Ternary alloy on the chain: how to share the energy among clusters

The infinite chain has a site at every integer x, and R is the distance between two sites. Each site holds an atom X, Y or Z. An X or Y has the energy −μ, and a pair of them has V, labelled by its symmetry class and species. Z has no energy.

class | R² | example | pairs per site
1 | 1 | 0 to 1 | 1

Bound the ground-state energy per site, E₀, for (V₁_XX, V₁_YY, V₁_XY, μ_X, μ_Y) = (10, 6, 2, 3, 3), (5, 5, 1, 3, 1) and (5, 1, −2, 2, 1).

With θ and P the fractions of sites and of ordered pairs that hold those species, the energy per site is E = V₁_XX P₁_XX + V₁_YY P₁_YY + 2V₁_XY P₁_XY − μ_X θ_X − μ_Y θ_Y. If a cluster's energy ε averages to E over its symmetry images, then E₀ ≥ min ε. Equal shares divide each coefficient by the number of such terms in the cluster. Optimized shares, from a linear program, move weight between terms that are congruent under the lattice's symmetries. Consistent marginals also allow differences of congruent products that are not in H, which average to zero too. Every bound is checked exactly on all states. The clusters need not be nested, and a site's letter also stands for its value.

sites | cluster | terms in θ_X, θ_Y, P₁_XX, P₁_YY, P₁_XY | states up to symmetry
2 | a at 0, b at 1 | 2, 2, 1, 1, 2 | 6
3 | a at 0, b at 1, c at 2 | 3, 3, 2, 2, 4 | 18
4 | a at −1, b at 0, c at 1, d at 2 | 4, 4, 3, 3, 6 | 45
5 | a at −1, b at 0, c at 1, d at 2, e at 3 | 5, 5, 4, 4, 8 | 135

The 2-site cluster can be checked by hand. The table below lists its states up to symmetry, with their sums of the terms in θ_X, θ_Y, P₁_XX, P₁_YY, P₁_XY, and their energies.
For (10, 6, 2, 3, 3), equal shares for (θ_X, θ_Y, P₁_XX, P₁_YY, P₁_XY) are (−3/2, −3/2, 10, 6, 2), which gives ε₁ ≥ −3/2.
For (5, 5, 1, 3, 1), equal shares are (−3/2, −1/2, 5, 5, 1), which gives ε₂ ≥ −3/2.
For (5, 1, −2, 2, 1), equal shares are (−1, −1/2, 5, 1, −2), which gives ε₃ ≥ −7/2.

ab | sums of its terms | 2ε₁ | 2ε₂ | 2ε₃
ZZ | 0, 0, 0, 0, 0 | 0 | 0 | 0
ZX | 1, 0, 0, 0, 0 | −3 | −3 | −2
ZY | 0, 1, 0, 0, 0 | −3 | −1 | −1
XX | 2, 0, 1, 0, 0 | 14 | 4 | 6
XY | 1, 1, 0, 0, 1 | −2 | −2 | −7
YY | 0, 2, 0, 1, 0 | 6 | 8 | 0

For (10, 6, 2, 3, 3), take species Y where x ≡ 0 mod 2; otherwise species Z (2-site cell). Its moments (θ_X, θ_Y, P₁_XX, P₁_YY, P₁_XY) are (0, 1/2, 0, 0, 0), so E₀ ≤ −3/2. The table gives a lowest state of each cluster under equal shares, and its lower bounds. Gaps, in brackets, are relative to the ordering energy (a uniformly random configuration’s energy minus this one’s), 2/9 + 3/2 = 31/18. Consistent marginals gain nothing over optimized shares on these clusters. An entry “same” repeats the bound to its left.

sites | lowest state | equal | optimized
2 | ZX | −3/2 | same
3 | XZX | −2 (29%) | −3/2
4 | XZXY | −19/12 (4.8%) | −3/2
5 | XZXZX | −9/5 (17%) | −3/2

So E₀ = −3/2. On 3 sites equal shares pick XZX, which, averaged over the cluster's symmetries, gives ⟨bˣ⟩ = 0 but ⟨aˣ⟩ = 1 (aˣ is 1 if a holds X, and otherwise 0), although these are congruent.

For (5, 5, 1, 3, 1), take species X where x ≡ 0 mod 2; otherwise species Z (2-site cell). Its moments are (1/2, 0, 0, 0, 0), so E₀ ≤ −3/2. Gaps, in brackets, are relative to the ordering energy, 3/2. Consistent marginals gain nothing over optimized shares on these clusters.

sites | lowest state | equal | optimized
2 | ZX | −3/2 | same
3 | XZX | −2 (33%) | −3/2
4 | ZXZX | −3/2 | same
5 | XZXZX | −9/5 (20%) | −3/2

So E₀ = −3/2.

For (5, 1, −2, 2, 1), take species Y where x ≡ 0 mod 2; otherwise species X (2-site cell). Its moments are (1/2, 1/2, 0, 0, 1/2), so E₀ ≤ −7/2. Gaps, in brackets, are relative to the ordering energy, −7/9 + 7/2 = 49/18. Consistent marginals gain nothing over optimized shares on these clusters.

sites | lowest state | equal | optimized
2 | XY | −7/2 | same
3 | XYX | −11/3 (6.1%) | −7/2
4 | XYXY | −7/2 | same
5 | XYXYX | −18/5 (3.7%) | −7/2

So E₀ = −7/2. On 3 sites equal shares pick XYX, which gives ⟨aˣbʸ⟩ = 1 but ⟨aʸbˣ⟩ = 0.

The linear programs for the two largest clusters took 0.05 s on 4 sites and 0.06 s on 5 sites.